Bounds from closed walks for the Hubbard model on a chain with four-rings and four sites per cell at n = 1

Spin-½ electrons move on an infinite one-dimensional lattice with sites A, B, C and D in each cell. Each cell's bonds, with the far end's cell offset in brackets, are of two types:
  α: A–C, with t = 1
  β: B–C, C–D, C–B(1), C–D(1), with t = 1.5
Coordination numbers are 1 for A, 2 for B and D, and 5 for C.

  H = −Σ_bonds t T_ij + Σ_sites U d_i,

with T_ij = Σ_σ (c†_iσ c_jσ + h.c.), n_i = n_i↑ + n_i↓ and d_i = n_i↑ n_i↓. Here U = 2. There is n = 1 electron per site, and e is the ground-state energy per site. What do closed walks prove about e and ⟨d⟩?

Bounds are rounded outwards (lower ones down, upper ones up). Gaps come from the printed bounds, as does the percentage after “at least”, which is rounded down.

The Langer–Mattis bound. The lattice is bipartite, with A, B and D on one side and C on the other, so averaging over particle–hole conjugation makes every ⟨n_iσ⟩ = ½. Then b_iσ = (2n_i,−σ − 1)c_iσ has {b, b†} = 1 and ⟨{c, b†}⟩ = 0, so c and b obey Pauli's principle as two orbitals would. Since d = (c†b + b†c)/4 + n_σ/2, H is quadratic in them apart from U/4 per site, and a level ε of the hopping matrix gives the block [[ε, 0.25], [0.25, 0]] for each spin. Filling the negative levels gives
  e ≥ 0.5 − avg √(ε² + 0.25),
where avg is the mean over that matrix's spectrum. The Fermi sea in a staggered magnetic field ±Δ has ⟨d_i⟩ = ¼ − m_i², m_i being its staggered shift of ⟨n_i↑⟩. With |U|m² ≥ 2Δm − Δ²/|U|,
  e ≤ 0.5 + Δ²/2 − avg √(ε² + Δ²).

At wave number k the levels solve ε⁴ − (10 + 9 cos k)ε² = 0. Let w count the walks of j steps to each site, weighted by the product of their t. Then Σw², averaged over the start, is M_2j = avg ε^2j.
  From A, by j:
    1: 1 on C. Σw² = 1.
    2: 1.5 on B, D, B(1), D(1); 1 on A. Σw² = 10.
    3: 10 on C; 4.5 on C(−1), C(1). Σw² = 140.5.
    4: 21.75 on B, D, B(1), D(1); 10 on A; 6.75 on B(−1), D(−1), B(2), D(2); 4.5 on A(−1), A(1). Σw² = 2215.
    5: 140.5 on C; 90 on C(−1), C(1); 20.25 on C(−2), C(2). Σw² = 36760.375.
    6: 345.75 on B, D, B(1), D(1); 165.375 on B(−1), D(−1), B(2), D(2); 140.5 on A; 90 on A(−1), A(1); 30.375 on B(−2), D(−2), B(3), D(3); 20.25 on A(−2), A(2). Σw² = 628018.75.
  From B (and likewise D), by j:
    1: 1.5 on C(−1), C. Σw² = 4.5.
    2: 4.5 on B, D; 2.25 on B(−1), D(−1), B(1), D(1); 1.5 on A(−1), A. Σw² = 65.25.
    3: 21.75 on C(−1), C; 6.75 on C(−2), C(1). Σw² = 1037.25.
    4: 65.25 on B, D; 42.75 on B(−1), D(−1), B(1), D(1); 21.75 on A(−1), A; 10.125 on B(−2), D(−2), B(2), D(2); 6.75 on A(−2), A(1). Σw² ≈ 17273.
    5: 345.75 on C(−1), C; 165.375 on C(−2), C(1); 30.375 on C(−3), C(2). Σw² ≈ 295630.
  From C, by j:
    1: 1.5 on B, D, B(1), D(1); 1 on A. Σw² = 10.
    2: 10 on C; 4.5 on C(−1), C(1). Σw² = 140.5.
    3: 21.75 on B, D, B(1), D(1); 10 on A; 6.75 on B(−1), D(−1), B(2), D(2); 4.5 on A(−1), A(1). Σw² = 2215.
    4: 140.5 on C; 90 on C(−1), C(1); 20.25 on C(−2), C(2). Σw² = 36760.375.
    5: 345.75 on B, D, B(1), D(1); 165.375 on B(−1), D(−1), B(2), D(2); 140.5 on A; 90 on A(−1), A(1); 30.375 on B(−2), D(−2), B(3), D(3); 20.25 on A(−2), A(2). Σw² = 628018.75.
Carried on to j = 6, this gives M_2 = (1 + 2 × 4.5 + 10)/4 = 5, M_4 = (10 + 2 × 65.25 + 140.5)/4 = 70.25, M_6 = (140.5 + 2 × 1037.25 + 2215)/4 = 1107.5, M_8 ≈ 18380, M_10 ≈ 314010 and M_12 ≈ 5465800. Numbers marked ≈ are rounded from exact fractions, which the later steps use.

In x = ε², the square root has negative even derivatives and positive odd ones. So Gauss's quadrature overestimates its mean, and Radau's, with an extra node at x = 0, underestimates it.
  One Gauss node, at M_2: e ≥ 0.5 − √(5 + 0.25) ≥ −1.7913.
  One Radau node, at M_4/M_2 = 14.05 with weight M_2²/M_4 = 100/281, and Δ = 0.7: 0.5 + 0.245 − (181/281) × 0.7 − (100/281)√(14.05 + 0.49) gives e ≤ −1.0628.
More nodes are zeros of the orthogonal polynomials P_(j+1) = εP_j − a_j P_(j−1), with a_j = 5, 9.05, 9639/3620, 144110/21539, ≈3.3555, ≈6.3108. An equation with ≈ has rounded coefficients, and the nodes solve the exact one. Each sum is of weight × square root, and its bound is certified from unrounded values.
  Gauss, to M_6: 724x² − 12100x + 9639 = 0 at 0.83870 and 15.87401; 0.72323 × 1.04341 + 0.27677 × 4.01547 ≈ 1.86599, so e ≥ −1.3660.
  Radau, to M_8, Δ = 0.65: 476x² − 11140x + 51083 = 0 at 6.25998 and 17.14338; 0.56422 × 0.65000 + 0.22702 × 2.58505 + 0.20876 × 4.19117 ≈ 1.82855, so e ≤ −1.1173.
  Gauss, to M_10: x³ − 26.759x² + 163.4x − 44.674 ≈ 0 at 0.28673, 8.83303 and 17.63914; 0.63180 × 0.73262 + 0.19030 × 3.01381 + 0.17790 × 4.22956 ≈ 1.78884, so e ≥ −1.2889.
  Radau, to M_12, Δ = 0.63: x³ − 33.07x² + 311.09x − 721.94 ≈ 0 at 3.46028, 11.55746 and 18.05201; 0.52930 × 0.63000 + 0.17271 × 1.96397 + 0.15041 × 3.45751 + 0.14758 × 4.29522 ≈ 1.82659, so e ≤ −1.1281.
Walks of 16 steps give −1.2650 ≤ e ≤ −1.1308, and of 24 steps give −1.2527 ≤ e ≤ −1.1318, and of 32 steps give −1.2510 ≤ e ≤ −1.1319, in <0.1 s. By Radau's rule the lower formula is at most −1.2506.

Anderson's bound instead spreads one cell of H − μN over equivalent terms of an operator h on the sites A0 B0 C0 B1 C1 D1, numbered from 1, and takes its lowest level over all particle numbers. Sites are named by position, so B1 is site B of cell 1. The best weights, at μ = 1, round to
  h = −T_13 − 0.67 T_23 − 3.43(T_34 + T_36)/2 − 1.9(T_45 + T_56)/2 + 2 d_1 + 0.17 d_2 + 3.83(d_4 + d_6)/2 + 1.9 d_3 + 0.1 d_5 − n_1 − 0.09 n_2 − 1.91(n_4 + n_6)/2 − 0.95 n_3 − 0.05 n_5.
With 0, 1, 2, … electrons the lowest levels are about 0.00, −3.85, −7.24, −8.35, −8.99, −9.46, −9.591, −9.46, −9.00, −8.35, −7.25, −3.85, 0.00. The proved minimum gives e ≥ [−9.5914 + 1 × 4]/4 ≥ −1.3979.
Below, U varies, and the best bounds' gap is relative to |upper bound|.
U | Langer–Mattis | cluster | upper bound | gap
0.5 | −1.4189 | −1.6525 | −1.3828 | 2.6%
1 | −1.3580 | −1.5618 | −1.2946 | 4.9%
2 | −1.2510 | −1.3979 | −1.1319 | 11%
4 | −1.0727 | −1.1289 | −0.8684 | 24%
8 | −0.8168 | −0.7735 | −0.5521 | 40%
The cluster is better at U = 8. At large U the two formulas tend to −10/|U| and −5/|U|.

At U = 2, a matrix-product state of bond dimension 100 improves the upper bound to −1.1745, so at least 35% of the gap between the two 32-step bounds lies on the upper side. Thus −1.2510 ≤ e ≤ −1.1745. The lower bound comes from walks of 32 steps, by a separate certificate that is not shown. Since e is concave in U with slope ⟨d⟩, the chord to U = 8 gives ⟨d⟩ ≥ (−0.7735 + 1.1745)/6 ≥ 0.066, and that to U = 0.5 gives ⟨d⟩ ≤ (−1.1745 + 1.4189)/1.5 ≤ 0.163. Uncertified, the lower formula's slope is 0.100, and the best trial state has 0.134.